Raising a lower bound a few pairs of Majorana operators at a time: one C–C σ bond and one lone pair of crotonaldehyde with its C3–C4 bond stretched to 2.45 Å

Crotonaldehyde (C₄H₆O, SMILES C/C=C/C=O, with its heavy atoms numbered from the left), with its C3–C4 bond stretched from 1.46 to 2.45 Å. We keep 4 electrons in 3 localized RHF/6-31G orbitals, and freeze the other 34. Filled in the mean field: 1 = sp(O), 2 = σ(C3–C4). Empty: 3 = σ*(C3–C4).

Let a_p and b_p remove an up and a down electron from orbital p, and E_pq = a_p†a_q + b_p†b_q. Then H = Σ h_pq E_pq + ½ Σ (pq|rs) (E_pq E_rs − δ_qr E_ps) is defined by these rounded integrals, with h_pq = h_qp and (pq|rs) = (qp|rs) = (rs|pq). Any others are set to zero. That can drop small repulsion integrals, apart from their mean field, which we add to h. With that and the rounding, this H is only a model of the active space. Energies are in millihartree.
h11 = −2203, h22 = −1360, h33 = −1148, h12 = 26, h13 = 13, h23 = 137
(11|11) = 884, (11|22) = 229, (11|33) = 284, (22|22) = 468, (22|33) = 455, (33|33) = 481
(13|13) = 16, (23|23) = 153
(11|12) = −2, (11|13) = −35, (11|23) = −61, (22|12) = −4, (22|13) = 15, (22|23) = −16, (33|12) = −3, (33|13) = 12, (33|23) = 2
(12|13) = −2, (12|23) = 9

Number the spin orbitals so that c_p = a_p and c_(p+3) = b_p. Take the Majorana operators x_j = c_j† + c_j and w_j = c_j† − c_j, the second without its usual factor of i, to keep everything real. They all anticommute, and x_j† = x_j, w_j† = −w_j, x_j² = 1 and w_j² = −1. The occupation of spin orbital j is (1 − x_j w_j)/2. Then H is the average of this sum and its image under the exchange of up and down, j ↔ j + 3:
−3369.25 + 1256 x1w1 − 20 x1w2 − 12 x1w3 + 20 w1x2 + 12 w1x3 + 518.5 x2w2 − 70 x2w3 + 70 w2x3 + 253 x3w3 + 114.5 x1w1x2w2 − 29.5 x1w1x2w3 + 29.5 x1w1w2x3 + 134 x1w1x3w3 + 221 x1w1x4w4 − x1w2x4w4 − 17.5 x1w3x4w4 + w1x2x4w4 + 17.5 w1x3x4w4 + 114.5 x1w1x5w5 − 30.5 x1w1x5w6 + 30.5 x1w1w5x6 + 142 x1w1x6w6 + 3 x1x2w2w3 − 1.5 x1w2x3w3 − x1w3x4w5 + w1x3x4w5 − 2 x1w2x5w5 + 4.5 x1w2x5w6 − 4.5 x1w2w5x6 − 1.5 x1w2x6w6 + 4 x1w3x4w6 + x1w3w4x5 − 8 x1w3w4x6 + 7.5 x1w3x5w5 + 6 x1w3x6w6 − 3 w1x2w2x3 + 1.5 w1x2x3w3 − w1x3w4x5 + 2 w1x2x5w5 − 4.5 w1x2x5w6 + 4.5 w1x2w5x6 + 1.5 w1x2x6w6 + 4 w1x3w4x6 − 7.5 w1x3x5w5 − 6 w1x3x6w6 + 151 x2w2x3w3 + 117 x2w2x5w5 − 8 x2w3x5w5 + 8 w2x3x5w5 + 227.5 x2w2x6w6 + 38.25 x2w3x5w6 − 76.5 x2w3w5x6 + x2w3x6w6 + 38.25 w2x3w5x6 − w2x3x6w6 + 120.25 x3w3x6w6

E₀ is the lowest energy of this finite-basis H for N↑ = 2 up and N↓ = 2 down electrons. ⟨H⟩ is linear in the moments, the expectation values of products of Majorana operators. As H is real, we can take the state to be real. Then products that are minus their own adjoint have moment zero, and so do those that change N↑ by an odd number. We also average the state over the exchange, so that images have the same moment. Minimizing ⟨H⟩ over all values of the moments that meet a chosen set of necessary conditions is a semidefinite program, and gives a lower bound (the moment or sum-of-squares hierarchy, or bootstrap).

The conditions that we impose are:
- Box bounds: every moment is within ±1.
- The square O†O has ⟨O†O⟩ ≥ 0 for every real combination O of the operators in a chosen basis, so that their moment matrix ⟨A†B⟩ is positive semidefinite. The basis can hold 1 and any product of two Majorana operators. The matrix has two blocks: mixed, for those that change N↑ by one, and same-spin, for the others. A moment enters the program when it first appears in H or in a condition, so a larger basis can bring new unknowns. So we test a candidate on the known part of its matrix, leaving out the operators whose products with it are new moments.
- Sum rules: ⟨(2N↑ − 4)P⟩ = ⟨(2N↓ − 4)P⟩ = 0 for every operator P that the basis can hold, where 2N↑ = 3 − x1w1 − x2w2 − x3w3 and 2N↓ = 3 − x4w4 − x5w5 − x6w6.

This H is small enough to diagonalize, so we do that first. To make a trial state, we take the main kets of the exact lowest state, and optimize and round their amplitudes. This trial state, which we don't normalize, gives an upper bound. Its kets give the occupations of the spin orbitals, whose creators stand in that order.
ψ = 100|110110⟩ − 23|101101⟩ − |011011⟩
Its energy is U ≈ −4893.524, and its correlation energy, counted from its first ket, is 36. By the gap we mean U minus the lower bound, and by a gain or loss a rise or fall of the lower bound. We also use E₀ to judge our progress and decide when to stop.

We start with these operators in the basis:
Block same-spin: 1
The bound is then −5704.

At each step we look for single operators or small groups that would rule out the current minimizer, and shortlist them, mainly by cheap estimates that use ψ. We try each candidate by solving again, and keep the one that raises the bound most per operator. Those that we show or work through are picked afterwards: the winner, and a sample that favours large gains and violations. Choices are made before rounding, and ties or very near ties are broken arbitrarily. Gains, losses and computed bounds follow from the rounded gaps, so a very small gain or loss shows as zero. Moments, matrix entries, weights and other diagnostics are each rounded from unrounded values, so they can disagree in the last digits, or show as zero when small. Numbers are computed in floating point unless they are called proved. Proved bounds are rounded outwards, and the windows between them come from the printed numbers, as do percentages. By the minimizer we mean the optimal moments, taken near their analytic centre if they aren't unique.

In tables, O combines the new operators, and perhaps some already in the basis, so that its square has a negative average at the minimizer.

Steps 1 to 4, showing only what we keep:
step | gap | add | O | ⟨O†O⟩ | in ψ | gain
1 | 810 | x1w1, x4w4 | x1w1 + x4w4 + 1 | −3.0 | 1.0 | 379
2 | 431 | x1w3 | x1w3 − x4w4 − 1 | −3.0 | 1.0 | 65
3 | 366 | w2x3 | x1w1 − w2x3 − x4w4 | −3.0 | 1.0 | 66
4 | 300 | x2w3 | x4w4 − 0.9 x2w3 + 0.9 | −2.2 | 0.82 | 56

The dual solution is a certificate: it writes ⟨H⟩ as the bound plus nonnegative terms, such as weighted squares. A term's slack is its value in ψ, so the slacks add up to the gap and show where the bound, or ψ, falls short. In a tight certificate, an operator's square can therefore have a large weight only if the operator nearly annihilates ψ. A certificate's split into squares isn't unique, so squares that we quote in different places can come from different splits.

Step 5. The gap is 244.4. We try 29 candidates, and show 10.
(a) The minimizer has ⟨x2w3x5w5⟩ = 0.99 (0.00 in ψ; coefficient −8 in ⟨H⟩, counting every term with this moment), ⟨x2w3⟩ = 0.98 (0.00 in ψ; coefficient −70 in ⟨H⟩) and ⟨x2w2⟩ = −1. For O = x2w3 − x5w5 − 1,
⟨O†O⟩ = 3 − 2⟨x2w3x5w5⟩ − 2⟨x2w3⟩ + 2⟨x2w2⟩ = 3.00 − 1.98 − 1.96 − 2.00 = −2.94, against 1.2 in ψ.
Adding x5w5 would constrain ⟨x2w2⟩, ⟨x1w1x5w5⟩ and ⟨x1w3x5w5⟩, whose box-bound terms have slack 14 + 3 + 1 = 18. It gains 33.9.
(b) The minimizer has ⟨x2w3x6w6⟩ = −1 (0.00 in ψ; coefficient 1 in ⟨H⟩) and ⟨x3w3⟩ = 0.99. For O = x2w3 + x6w6 − 1,
⟨O†O⟩ = 3 + 2⟨x2w3x6w6⟩ − 2⟨x2w3⟩ − 2⟨x3w3⟩ = 3.00 − 2.00 − 1.96 − 1.98 = −2.94, against 1.2 in ψ.
Adding x6w6 would constrain ⟨x1w1x3w3⟩, ⟨x2w3x6w6⟩ and ⟨w2x3x6w6⟩, whose box-bound terms have slack 14 + 9 + 9 = 32. It gains 33.9.
Gains from other candidates: x1x2 → 1.0; w1x3 → 22.3; x2x3 → 20.9; x3w3 → 16.7; x3w3, w5x6 and x6w6 → 59.3; x4w5 and w4x5 → 23.2; w5x6 → 20.0; x3w6, w3x6 and w3w6 → 19.2.
We keep x5w5. To see why x5w5 and the constant go together, note that x5w5|110110⟩ = −|110110⟩. So this ket of ψ is annihilated by x5w5 + 1. Its square averages to 0.20 in ψ, against 1.0 for x5w5 alone. The new certificate has x5w5 in the square of x5w5 + 0.24 x4w4 + 0.005 x1w3 + 1.14 + …, with weight 154, and its cross terms with x5w5 supply 1.5 of the coefficient 7.5 of ⟨x1w3x5w5⟩ in ⟨H⟩.

Step 6. The gap is 210.5. We try 28 candidates, and show 7.
(a) The minimizer has ⟨x2w2x5w5⟩ = −0.97 (1.00 in ψ) and ⟨x2w2⟩ = −1.00. For O = x2w2 + x5w5 + 1,
⟨O†O⟩ = 3 + 2⟨x2w2x5w5⟩ + 4⟨x2w2⟩ = 3.00 − 1.94 − 4.00 = −2.94, against 1.4 in ψ.
Adding x2w2 gains 19.7.
(b) The minimizer has ⟨w1x3x4w4⟩ = −1 (0.00 in ψ; coefficient 17.5 in ⟨H⟩), ⟨w1x3x5w5⟩ = 1 (0.00 in ψ; coefficient −7.5 in ⟨H⟩) and ⟨x1w1x2w2⟩ = 0.99. For O = w1x3 + x4w4 − x5w5,
⟨O†O⟩ = 3 + 2⟨w1x3x4w4⟩ − 2⟨w1x3x5w5⟩ − 2⟨x1w1x2w2⟩ = 3.00 − 2.00 − 2.00 − 1.98 = −2.98, against 1.2 in ψ.
Adding w1x3 would constrain ⟨w1x3x4w4⟩ and ⟨w1x3x5w5⟩, whose box-bound terms have slack 23 + 2 = 25. It gains 25.6.
Gains from other candidates: w1x3, x2w2 and x3w3 → 45.6; x2w2, x3w3 and x6w6 → 19.7; x3w3 → 19.7; w4x6 → 20.9; x3x6, x3w6 and w3x6 → 18.9.
We keep w1x3. Note that w1x3|110110⟩ = −x1w3|110110⟩. So this ket of ψ is annihilated by w1x3 + x1w3. Its square averages to 0.20 in ψ, against 1.0 for w1x3 alone. The new certificate has w1x3 in the square of w1x3 + 0.93 x1w3 + 0.48 x4w4 − 0.03 x5w5 + …, with weight 24, and its cross terms with w1x3 supply −1.5 of the coefficient −7.5 of ⟨w1x3x5w5⟩ in ⟨H⟩.

Step 7. The gap is 184.9. We try 27 candidates, and show 9.
Terms with most slack, taking at most one from each block: 77(1 − ⟨x2w3w5x6⟩) has 43; the square of x5w5 + 0.17 x4w4 − 0.08 x1w1 + 1.12 + … with weight 128 has 28; 38(1 + ⟨x2w3x5w6⟩) has 22.
(a) The minimizer has ⟨x2w2x5w5⟩ = −0.96 (1.00 in ψ) and ⟨x2w2⟩ = −1.00. For O = x2w2 + x5w5 + 1,
⟨O†O⟩ = 3 + 2⟨x2w2x5w5⟩ + 4⟨x2w2⟩ = 3.00 − 1.92 − 4.00 = −2.92, against 1.4 in ψ.
Adding x2w2 gains 20.0.
(b) The minimizer has ⟨x2w2x6w6⟩ = 0.97 (−1.00 in ψ), ⟨x1w1x3w3⟩ = −1.00 and ⟨x1w1x5w5⟩ = 0.99. For O = x1w1 + x3w3 − x5w5,
⟨O†O⟩ = 3 + 2⟨x1w1x3w3⟩ − 2⟨x1w1x5w5⟩ − 2⟨x2w2x6w6⟩ = 3.00 − 2.00 − 1.98 − 1.94 = −2.92, against 1.4 in ψ.
Adding x3w3 gains 20.0.
Gains from other candidates: x1x2 → 1.2; w1w2 → 1.2; w1w3 → 4.5; w2w3 → 4.9; x4w5 and w4x5 → 21.9; w5x6 → 5.0; x3x6, w3x6 and w3w6 → 18.8.
We keep x2w2. Note that x2w2|110110⟩ = −|110110⟩. So this ket of ψ is annihilated by x2w2 + 1. Its square averages to 0.20 in ψ, against 1.0 for x2w2 alone. The new certificate has x2w2 in the square of x2w2 − 0.6 x4w4 + 0.42 x1w1 + 0.9 + …, with weight 79.

Step 8. The gap is 164.9. We try 27 candidates, and show 12.
(a) The minimizer has ⟨x2w3w5x6⟩ = 1 (0.44 in ψ; coefficient −76.5 in ⟨H⟩) and ⟨x2w2⟩ = −1.00. For O = w5x6 − 0.7 x2w3 + 0.7 x5x6,
⟨O†O⟩ = 1.98 − 1.4⟨x2w3w5x6⟩ + 1.4⟨x2w2⟩ = 1.98 − 1.40 − 1.40 = −0.82, against 0.11 in ψ.
Adding x5x6 and w5x6 would bring in the new moments ⟨x1w3w5x6⟩ and ⟨w1x3w5x6⟩, and constrain ⟨x2w3w5x6⟩ and ⟨w2x3w5x6⟩, whose box-bound terms have slack 43 + 22 = 65. They gain 95.2, and separately they gain 0.3 and 4.2.
(b) The minimizer has ⟨x3w3⟩ = 0.98. For O = w5x6 − 0.7 x2w3 − 0.7 w5w6,
⟨O†O⟩ = 1.98 − 1.4⟨x2w3w5x6⟩ − 1.4⟨x3w3⟩ = 1.98 − 1.40 − 1.37 = −0.79, against 0.11 in ψ.
Adding w5x6 and w5w6 would bring in the new moments ⟨x1w3w5x6⟩ and ⟨w1x3w5x6⟩, and constrain ⟨x2w3w5x6⟩ and ⟨w2x3w5x6⟩, whose box-bound terms have slack 43 + 22 = 65. They gain 89.3, and separately they gain 4.2 and 0.3.
Gains from other candidates: x1x3 → 4.3; w1x2 → 1.4; w1w3 → 4.3; x4w5 → 4.3; x4w5 and w4x5 → 22.7; w4x5 → 4.3; w4x6 → 1.4; x5x6 and x5w6 → 89.3; x5w6 and w5w6 → 95.2; x1x5, w2w6 and x3x5 → 4.3.
We keep x5x6 and w5x6. Note that x5x6|110110⟩ = −w5x6|110110⟩. So this ket of ψ is annihilated by x5x6 + w5x6. Its square averages to 0.20 in ψ, against 1.0 for x5x6 alone. The new certificate has x5x6 in the square of w5x6 + 0.92 x5x6 − 0.26 x2w3 + 0.4 + …, with weight 147.

Step 9. The gap is 69.7. We try 25 candidates.
The off-diagonal moments that lower the minimizer's energy most, relative to ψ, are ⟨x2w3x5w6⟩ = −1 (−0.44 in ψ; coefficient 38.25 in ⟨H⟩), ⟨x1w3w4x6⟩ = 1 (0.02 in ψ; coefficient −8 in ⟨H⟩) and ⟨w1x3x4w4⟩ = −0.28 (0.00 in ψ; coefficient 17.5 in ⟨H⟩).
As a check, we then solve for each operator not yet in block same-spin, with these gains: x1x2 → 0.7; x1w2 → 6.3; x1x3 → 3.8; w1x2 → 6.2; w1w2 → 0.7; w1w3 → 3.7; x2x3 → 0.5; w2w3 → 0.5; x3w3 → 0.0; x4x5 → 0.2; x4w5 → 10.4; x4x6 → 1.7; x4w6 → 1.1; w4x5 → 10.6; w4w5 → 0.2; w4x6 → 1.1; w4w6 → 1.7; x5w6 → 21.2; w5w6 → 0.0; x6w6 → 0.0.
The best of these is also the best of our candidates. We keep x5w6.

Step 10. The gap is 48.5. We try 24 candidates, and show 13.
Terms with most slack: 8.0(1 − ⟨x1w3w4x6⟩) has 8; the square of x4w4 − 0.18 x5w5 − 0.17 x2w2 + 0.65 + … with weight 101 has 5; 4.5(1 + ⟨x1w2x5w6⟩) has 5.
(a) The minimizer has ⟨x1w2x4w4⟩ = −1 (0.00 in ψ; coefficient −1 in ⟨H⟩), ⟨w1x2x4w4⟩ = 1 (0.00 in ψ; coefficient 1 in ⟨H⟩), ⟨x1w2x5w5⟩ = 1 (0.00 in ψ; coefficient −2 in ⟨H⟩), ⟨x1w1x2w2⟩ = 0.86 and ⟨w1x2x5w5⟩ = −1. For O = x1w1 − x2w2 + x4w5 − w4x5,
⟨O†O⟩ = 4 − 4⟨x1w1x2w2⟩ + 2⟨x1w2x4w4⟩ − 2⟨w1x2x4w4⟩ − 2⟨x1w2x5w5⟩ + 2⟨w1x2x5w5⟩ = 4.00 − 3.44 − 2.00 − 2.00 − 2.00 − 2.00 = −7.44, against 0.40 in ψ.
Adding x4w5 and w4x5 would constrain ⟨x1w2x5w6⟩, ⟨x1w2w5x6⟩, ⟨w1x2x5w6⟩, ⟨w1x2w5x6⟩ and 8 more, whose box-bound terms have slack 4.5 + 4.5 + 4.5 + 4.5 + 6.0 = 24.0. They gain 23.5, and separately they gain 11.7 and 11.0.
(b) For O = x1w1 − x2w2 + x4w5,
⟨O†O⟩ = 3 − 2⟨x1w1x2w2⟩ + 2⟨x1w2x4w4⟩ − 2⟨x1w2x5w5⟩ = 3.00 − 1.72 − 2.00 − 2.00 = −2.72, against 1.2 in ψ.
Adding x4w5 would constrain ⟨x1w2x5w6⟩, ⟨x1w2w5x6⟩, ⟨x1w3x4w5⟩, ⟨w1x3x4w5⟩ and 2 more, whose box-bound terms have slack 4.5 + 4.5 + 1.0 + 1.0 + 1.0 = 12.0. It gains 11.7.
Gains from other candidates: x1w2 → 11.2; x1w2 and w1x2 → 21.4; x1w2, w1x2 and w4x6 → 24.2; x1x3 → 4.1; w1x2 → 10.8; w1w3 → 4.1; x4w6 → 1.6; x4w6 and w4w6 → 15.9; w4x5 → 11.0; w4x6 and w4w6 → 10.4; x1w5, w1w5 and w2x6 → 3.8.
We keep x4w5 and w4x5. Note that x4w5|110110⟩ = w4x5|110110⟩. So this ket of ψ is annihilated by x4w5 − w4x5. Its square averages to 0.20 in ψ, against 1.0 for x4w5 alone. The new certificate has x4w5 in the square of x5x6 + 0.95 w5x6 − 0.53 x4w5 + 0.53 w4x5 − 0.29 x2w3 + 1.11 + …, with weight 14, and its cross terms with x4w5 supply all of the coefficient 4.5 of ⟨x1w2x5w6⟩ in ⟨H⟩.

Step 11. The gap is 25.03. We try 23 candidates, and show 9.
(a) The minimizer has ⟨x1w3w4x6⟩ = 1 (0.02 in ψ; coefficient −8 in ⟨H⟩), ⟨w1x3w4x6⟩ = −1 (−0.02 in ψ; coefficient 4 in ⟨H⟩), ⟨x1w1⟩ = −0.99 and ⟨x1w1x3w3⟩ = −0.87. For O = w1x3 + 0.7 x1x3 − 0.4 x4w6 + 0.4 w4x6,
⟨O†O⟩ = 1.81 + 1.4⟨x1w1⟩ − 0.8⟨x1w3w4x6⟩ + 0.8⟨w1x3w4x6⟩ − 0.32⟨x1w1x3w3⟩ = 1.81 − 1.39 − 0.80 − 0.80 + 0.28 = −0.90, against 0.67 in ψ.
Adding x1x3, x4w6 and w4x6 would bring in the new moment ⟨x1x3x5x6⟩, and constrain ⟨x1w3w4x6⟩, ⟨x1w3x4w6⟩ and ⟨w1x3w4x6⟩, whose box-bound terms have slack 7.8 + 3.9 + 3.9 = 15.6. They gain 19.32, and separately they gain 4.43, 2.37 and 2.37.
(b) For O = x1x6 + 0.7 w1x6 + 0.7 w3w4,
⟨O†O⟩ = 1.98 + 1.4⟨x1w1⟩ − 1.4⟨x1w3w4x6⟩ = 1.98 − 1.39 − 1.40 = −0.81, against 0.55 in ψ.
Adding x1x6, w1x6 and w3w4 would constrain ⟨x1w3w4x6⟩, whose box-bound term has slack 7.8. They gain 6.79.
Gains from other candidates: x1x3 → 4.43; x1x3, w1w3 and x4w6 → 16.42; x2x3 → 1.02; x4x6 and w4x6 → 15.69; x4w6 → 2.37; x4w6 and w4w6 → 15.67; w5w6 → 0.30.
We keep x4x6 and w4x6.

Step 12. The gap is 9.34. We try 22 candidates, and show 8.
Terms with most slack: 4.0(1 + ⟨x1w3x4w6⟩) has 3.9; the square of x5x6 − 0.93 x4w4 + 0.77 x5w5 + 0.77 x2w2 + … with weight 8.2 has 3.8.
Off the diagonal, the energy is lowered most by ⟨x2w3w5x6⟩ = 0.49 (0.44 in ψ; coefficient −76.5 in ⟨H⟩), ⟨x1w3x4w6⟩ = −1 (−0.02 in ψ; coefficient 4 in ⟨H⟩), ⟨x2w3x5w6⟩ = −0.49 (−0.44 in ψ; coefficient 38.25 in ⟨H⟩) and ⟨w2x3w5x6⟩ = −0.49 (−0.44 in ψ; coefficient 38.25 in ⟨H⟩).
add | O | ⟨O†O⟩ | in ψ | gain
x1w2, w1x2 | w4x6 + 0.9 x4x6 + 0.7 x1w2 − 0.7 w1x2 | −0.42 | 0.11 | 0.60
w1x2 | x4x6 + w4x6 − 0.2 w1x2 | −0.039 | 0.040 | 0.01
w1w3 | x1w3 + 0.8 w1w3 − 0.7 x4w5 + 0.7 w4x5 | −0.50 | 0.14 | 0.64
x4x5 | x4x5 + w4x5 + 0.2 x1w3 | −0.052 | 0.040 | 0.03
x4w6 | x4w6 + 0.8 x1w3 − 0.7 x4x6 | −0.69 | 0.84 | 3.30
w4w5 | x4w5 + w4w5 − 0.2 x1w3 | −0.057 | 0.040 | 0.03
x1w6, w1w6, w3x4 | x1w6 + 0.7 w1w6 + 0.7 w3x4 | −0.82 | 0.55 | 3.83
x1w6, w3x4, w3w4 | w3x4 + 0.7 x1w6 + 0.7 w3w4 | −0.82 | 0.55 | 3.83
We keep x4w6. The new certificate has x4w6 in the square of x4x6 + 0.98 x1w1 − 0.28 x4w6 − 0.27 x1w3 + 1.52 + …, with weight 27, and its cross terms with x4w6 supply all of the coefficient 4 of ⟨x1w3x4w6⟩ in ⟨H⟩.

Step 13. The gap is 6.04. We try 22 candidates.
Terms with most slack: the square of x5x6 + 0.79 w5x6 + 0.75 x5w5 + 0.75 x2w2 + … with weight 8.6 has 3.8.
Off the diagonal, the energy is lowered most by ⟨x2w3w5x6⟩ = 0.49 (0.44 in ψ; coefficient −76.5 in ⟨H⟩), ⟨x2w3x5w6⟩ = −0.50 (−0.44 in ψ; coefficient 38.25 in ⟨H⟩), ⟨w2x3w5x6⟩ = −0.49 (−0.44 in ψ; coefficient 38.25 in ⟨H⟩) and ⟨x1w3x4w6⟩ = −0.26 (−0.02 in ψ; coefficient 4 in ⟨H⟩).
As a check, we then solve for each operator not yet in block same-spin, with these gains: x1x2 → 0.01; x1w2 → 0.03; x1x3 → 0.48; w1x2 → 0.03; w1w2 → 0.01; w1w3 → 1.16; x2x3 → 0.08; w2w3 → 0.08; x3w3 → 0.00; x4x5 → 0.04; w4w5 → 0.03; w4w6 → 0.93; w5w6 → 0.07; x6w6 → 0.00.
The best of these is also the best of our candidates. We keep w1w3. The new certificate has w1w3 in the square of w1w3 + 0.99 x1w3 − 0.26 x1w1 − 0.44 + …, with weight 52.

Step 14. The gap is 4.88. We try 22 candidates, and show 9.
(a) The minimizer has ⟨w1x3w4x5⟩ = 0.11 (0.00 in ψ; coefficient −1 in ⟨H⟩), ⟨w1x3x4w5⟩ = −0.11 (0.00 in ψ; coefficient 1 in ⟨H⟩), ⟨x1w1⟩ = −1.00 and ⟨x1w1x2w2⟩ = 0.87. For O = w1x3 + 0.9 x1x3 + 0.6 x4w5 − 0.6 w4x5,
⟨O†O⟩ = 2.53 + 1.8⟨x1w1⟩ + 1.2⟨w1x3x4w5⟩ − 1.2⟨w1x3w4x5⟩ − 0.72⟨x1w1x2w2⟩ = 2.530 − 1.800 − 0.132 − 0.132 − 0.626 = −0.160, against 0.083 in ψ.
Adding x1x3 would bring in the new moments ⟨x1x3x4x6⟩ and ⟨x1x3x5x6⟩. It gains 0.25.
(b) The minimizer has ⟨w1x3x4w5⟩ = −0.112 (0.00 in ψ; coefficient 1 in ⟨H⟩) and ⟨x1w1⟩ = −0.9986. For O = x4x6 + w4x6 + 0.1 x1w2,
⟨O†O⟩ = 2.01 + 2⟨x1w1⟩ + 0.2⟨w1x3x4w5⟩ = 2.0100 − 1.9972 − 0.0224 = −0.0096, against 0.010 in ψ.
Adding x1w2 would bring in the new moments ⟨x1w2x4w5⟩ and ⟨x1w2w4x5⟩. It gains 0.01.
Gains from other candidates: x1w2 and w1x2 → 0.34; x1w2 and w1w2 → 0.02; x2x3 → 0.21; w2w3 → 0.18; x1x6, w1x6 and x2w4 → 0.00; w1x4, w1w4 and x2x6 → 0.00; w1x5, x3x4 and x3w4 → 0.00.
We keep x1x3.

Step 15. The gap is 4.63. We try 18 candidates, and show 6.
Gains from some candidates: x1w2 and w1x2 → 0.10; x1w2, w1x2 and w5w6 → 0.16; x1w2 and w1w2 → 0.00; x2x3 → 0.10; w2w3 → 0.11; w4w5 → 0.00.
A larger group can help where its members can't. So when progress is slow, we may also add many of a block's operators at once, and repeatedly drop those that the certificate needs least. Of the groups along the way that are small enough for one step (never over 14) and keep over 15% of the gain that the pruning starts with, we take the one that gains most per operator. Blocks that lack fewer than four operators are left out. A dash means that the operators added gain too little to be worth pruning, or that pruning left no such group.
block | missing operators | gain from all | group left by pruning | its gain | per operator
same-spin | 12 | 0.21 | – | – | –
mixed | 36 | 4.53 | x1x4, x1w4, w1x4, x2x5, x2w5, w2x5, w3w6 | 4.32 | 0.62
We keep x1x4, x1w4, w1x4, x2x5, x2w5, w2x5 and w3w6.

Step 16. The gap is 0.308. We try 39 candidates.
Terms with most slack: the square of x5x6 + 0.92 w5x6 + 0.62 x4w4 + 0.64 + … with weight 95 has 0.26.
As a check, we then solve for each operator not yet in block same-spin, with these gains: x1x2 → 0.000; x1w2 → 0.004; w1x2 → 0.003; w1w2 → 0.000; x2x3 → 0.127; w2w3 → 0.128; x3w3 → 0.000; x4x5 → 0.009; w4w5 → 0.008; w4w6 → 0.000; w5w6 → 0.004; x6w6 → 0.000.
And for each not yet in block mixed: x1x5 → 0.000; x1w5 → 0.000; x1x6 → 0.001; x1w6 → 0.001; w1w4 → 0.000; w1x5 → 0.000; w1w5 → 0.000; w1x6 → 0.001; w1w6 → 0.004; x2x4 → 0.000; x2w4 → 0.000; x2x6 → 0.008; x2w6 → 0.001; w2x4 → 0.001; w2w4 → 0.000; w2w5 → 0.000; w2x6 → 0.005; w2w6 → 0.013; x3x4 → 0.001; x3w4 → 0.001; x3x5 → 0.008; x3w5 → 0.005; x3x6 → 0.000; x3w6 → 0.006; w3x4 → 0.001; w3w4 → 0.004; w3x5 → 0.001; w3w5 → 0.013; w3x6 → 0.006.
The best of these is also the best of our candidates. We keep w2w3.

With 26 operators added, the bound is −4893.704 and the gap is 0.180. We stop here, because little is left to gain in this way.

Gains from completing one block: same-spin → 0.041; mixed → 0.078.
Putting every allowed operator into the basis would leave a gap of 0.102.

To see which of the first 15 choices still matter, we take each out of the final basis in turn:
operators | gain when added | loss if removed now
x1w1, x4w4 | 379 | 117.1
x1w3 | 65 | 2.414
w2x3 | 66 | 32.1
x2w3 | 56 | 9.01
x5w5 | 33.9 | 0.314
w1x3 | 25.6 | 5.97
x2w2 | 20.0 | 1.062
x5x6, w5x6 | 95.2 | 23.23
x5w6 | 21.2 | 0.003
x4w5, w4x5 | 23.5 | 23.98
x4x6, w4x6 | 15.69 | 3.95
x4w6 | 3.30 | 0.148
w1w3 | 1.16 | 0.448
x1x3 | 0.25 | 0.199
x1x4, x1w4, w1x4, x2x5, x2w5, w2x5, w3w6 | 4.32 | 4.34

A cheaper search takes the candidate with the highest score per operator at each step, without trying the others. Let −v be the lowest eigenvalue that the candidate's block would have at the minimizer, and s the average in ψ of that eigenvector's square. From the same start, each score picks up to 13 operators, and stops sooner if it finds no candidate that fits. These are its picks, and the gap after each:
By the violation v: x1w2, w1x2 and x5w6 → 767; w5x6 → 758; x2w3 → 661; x4w4 → 635; x5w5 → 623; x3w3 → 244.8; w4x6 → 211.7; w2x3 → 188.3; w1x3 → 164.2; x4w6 → 159.5; x1w3 → 136.6.
By the relative violation v/(v + s): x1w1 and x4w6 → 763; w4x6 → 726; x4w4 → 346; x5w6 → 266.3; w5x6 → 222.1; x2w2 → 184.9; x6w6 → 164.9; x4w5 → 163.5; w4x5 → 162.5; x2w3 → 149.2; w5w6 → 59.3; w2x3 → 27.41.
By their product v²/(v + s): x1w2, w1x2 and x5w6 → 767; x5w5 → 713; w5x6 → 704; x6w6 → 703; x1w1 → 269.9; x4w6 → 203.8; x3w3 → 165.5; w4x6 → 142.2; x2x3 and w2x3 → 46.1; x2w3 → 25.03.
The search above left 25.03 after 13 operators.

The sum-of-squares certificate for the conditions that we chose, rounded to rational numbers and verified in exact arithmetic, proves E₀ ≥ −4893.704. These are some of its main squares:
weight | operator | slack
424 | x1x4 + 0.5 x1w4 + 0.5 w1x4 + … | 0.016
88 | w2w3 + 0.65 x2w3 − 0.47 w2x3 − 0.39 w5x6 + … | 0.108
60 | w4x6 + x4x6 + 0.31 w5x6 + 0.3 x1w1 + … | 0.016
58 | x1w3 + w1w3 − 0.18 x4w4 − 0.25 + … | 0.015
42 | x2x5 + 0.45 x2w5 + 0.45 w2x5 + 0.44 w3w6 | 0.002
16 | x5x6 + 0.88 w5x6 + 0.56 w2x3 + 0.52 x1w1 + … | 0.021

With the trial state, we have proved −4893.704 ≤ E₀ ≤ −4893.524, a window of 0.180, or 0.50% of ψ's correlation energy. Our earlier diagonalization gave E₀ ≈ −4893.626, so the lower bound is off by 0.078 and the upper by 0.102.